Casimir inequalities for the spin-2 Heisenberg J₁–J₄ chain

Each site n ∈ ℤ has a spin Sₙ of length 2 (ħ = 1), and

H = Σₙ [2 Sₙ·Sₙ₊₁ + Sₙ·Sₙ₊₄].

Bound the ground-state energy per site, e, in exact rationals by adding angular momenta.

Bounds are rounded outwards (lower ones down, upper ones up), but a fraction's decimal after ≈ is rounded to the nearest. The gap and percentages come from the printed bounds, and the one after “at most” is rounded up.

Averaged over n, let x = ⟨Sₙ·Sₙ₊₁⟩ and y = ⟨Sₙ·Sₙ₊₄⟩, so that e = 2x + y. A block here is two groups of spins, with one coupling inside each and one between them. The pairs in a group of total length A add up to [A(A + 1) − Σs(s + 1)]/2, and groups of lengths A ≥ B have a scalar product in [−B(A + 1), AB]. A block's lowest level is a linear inequality on the means, and a linear program combines these.

Single bonds give x ≥ −6 and y ≥ −6, so e ≥ −12 − 6 = −18.

Blocks of three spins:
- S₂·(S₁ + S₃) ≥ −2×(4 + 1), so x ≥ −5 (the last optimum had −6).
- S₁·(S₂ + S₅) ≥ −2×(4 + 1), so x + y ≥ −10 (was −12).
Then e = x + (x + y) ≥ −5 − 10 = −15. An optimal point is x = −5, y = −5.

Blocks of four spins:
- S₂·(S₁ + S₃ + S₆) ≥ −2×(6 + 1), so 2x + y ≥ −14 (was −15).
Then e = (2x + y) ≥ −14. An optimal point is x = −14/3, y = −14/3. Such blocks of five or six gain nothing in x and y alone.

Bring in the uncoupled p = ⟨Sₙ·Sₙ₊₂⟩, which must cancel in the end:
- S₅·(S₁ + S₄ + S₆ + S₉) ≥ −2×(8 + 1), so x + y ≥ −9 (was −28/3).
- With S₁ + S₃ of length 0, 1, 2, 3 or 4, 2 S₂·(S₁ + S₃) + S₁·S₃ is at least −6, −11, −15, −16 or −16, so 4x + p ≥ −16.
- With S₁ + S₅ of length 0, 1, 2, 3 or 4, −S₃·(S₁ + S₅) + S₁·S₅ is at least −6, −7, −7, −6 or −4, so y − 2p ≥ −7.
Then e = (6/7)(x + y) + (2/7)(4x + p) + (1/7)(y − 2p) ≥ −54/7 − 32/7 − 1 = −93/7 ≈ −13.2857. An optimal point is x = −30/7, y = −33/7, p = 8/7.

Bring in the uncoupled q = ⟨Sₙ·Sₙ₊₃⟩, r = ⟨Sₙ·Sₙ₊₅⟩ and t = ⟨Sₙ·Sₙ₊₈⟩, which must cancel in the end:
- With S₂ + S₃ + S₄ + S₅ of length 0, 1, 2, 3, 4, 5, 6, 7 or 8, 3 (S₁ + S₆)·(S₂ + S₃ + S₄ + S₅) + 5 (S₂·S₃ + S₂·S₄ + S₂·S₅ + S₃·S₄ + S₃·S₅ + S₄·S₅) is at least −60, −70, −75, −75, −70, −57, −39, −16 or 12, so 21x + 6y + 16p + 11q ≥ −75.
- With S₁ + S₄ + S₆ + S₉ of length 0, 1, 2, 3, 4, 5, 6, 7 or 8, 7 S₅·(S₁ + S₄ + S₆ + S₉) + 2 (S₁·S₄ + S₁·S₆ + S₁·S₉ + S₄·S₆ + S₄·S₉ + S₆·S₉) is at least −24, −43, −60, −68, −74, −78, −80, −80 or −78, so 7x + 7y + p + 2q + 2r + t ≥ −40.
- With S₁ + S₂ of length 0, 1, 2, 3 or 4, −S₄·(S₁ + S₂) + S₁·S₂ is at least −6, −7, −7, −6 or −4, so x − p − q ≥ −7.
- Of the 25 choices of length for S₁ + S₄ and S₂ + S₃, 4 (S₁ + S₄)·(S₂ + S₃) + S₁·S₄ + 10 S₂·S₃ is least at (0, 0), (3, 1), (4, 1) and (4, 2), the first giving 0 − 6 − 60 = −66, so 18x + 8p + q ≥ −66.
- With S₁ + S₄ of length 0, 1, 2, 3 or 4, −2 S₉·(S₁ + S₄) + S₁·S₄ is at least −6, −9, −11, −12 or −12, so q − 2r − 2t ≥ −12.
- S₁·S₆ ≤ 2×2, so r ≤ 4.
Then e = (1/111)(21x + 6y + 16p + 11q) + (5/37)(7x + 7y + p + 2q + 2r + t) + (17/37)(x − p − q) + (5/222)(18x + 8p + q) + (5/74)(q − 2r − 2t) − (5/37)r ≥ −25/37 − 200/37 − 119/37 − 55/37 − 30/37 − 20/37 = −449/37 ≈ −12.1351. An optimal point is x = −467/111, y = −413/111, p = 110/111, q = 200/111, r = 4, t = 322/111.

All two-group blocks of up to six among nine consecutive spins, with 8 unknowns, give e ≥ −12.0976 from 8 inequalities, a separate certificate that is not printed. The uncoupled p, q, r and t were picked with hindsight, by trying subsets of the means in this program's certificate.

From above, take products of blocks in which two groups at full length are coupled to their least total spin. The projection theorem gives the moments, and a bond between blocks has their product. Periods of 1, 2, 3, 4 and 6 sites were searched.
- Single spins, repeated every two sites: point S₁ up and S₂ down. Then x = −4 and y = 4, so e ≤ −4.
- Pairs, repeated every two sites: couple S₁ with S₂ to a singlet, so that ⟨S₁·S₂⟩ = −6. Then x = (−6 + 0)/2 = −3 and y = 0, so e ≤ −6.
- Up to four spins, repeated every four sites: couple S₁ + S₃ (spin 4) with S₂ + S₄ (spin 4) to a singlet, so that, for example, ⟨S₁·S₂⟩ = −5. Then x = (−3×5 + 0)/4 = −15/4 and y = 0, so e ≤ −15/2 = −7.5.

Numerically, weighted clusters of 6 spins certify e ≥ −12.128 (0.1 s), and a matrix-product state of bond dimension 32 certifies e ≤ −10.988 (2 s). The gap between the rational bounds −12.0976 (from all two-group blocks) and −15/2 is 4.60, about 42% of |e| ≈ 10.988. By the numerical bounds, the rational lower bound's own error is at most 25% of that gap.

The matrix-product state has x = −3.619, y = −3.750, p = 0.719, q = 1.870, r = 3.423 and t = 2.613 (uncertified). Its excess over −449/37, which includes its own error, is the sum of each inequality's slack times its multiplier:

inequality | slack | multiplier | product
21x + 6y + 16p + 11q ≥ −75 | 8.575 | 1/111 | 0.077
7x + 7y + p + 2q + 2r + t ≥ −40 | 2.335 | 5/37 | 0.316
x − p − q ≥ −7 | 0.792 | 17/37 | 0.364
18x + 8p + q ≥ −66 | 8.480 | 5/222 | 0.191
q − 2r − 2t ≥ −12 | 1.798 | 5/74 | 0.121
r ≤ 4 | 0.577 | 5/37 | 0.078

These products, from the rounded means, add up to 1.147.

With coupling J on the y bonds, e = 2x + Jy. Keep to coupled pairs. Other blocks then matter too:
- S₅·(S₁ + S₉) ≥ −2×(4 + 1), so y ≥ −5.

J | optimal x, y | e ≥
0 to 2 | −5, −4 | −10 − 4J
2 to 8 | −4, −5 | −8 − 5J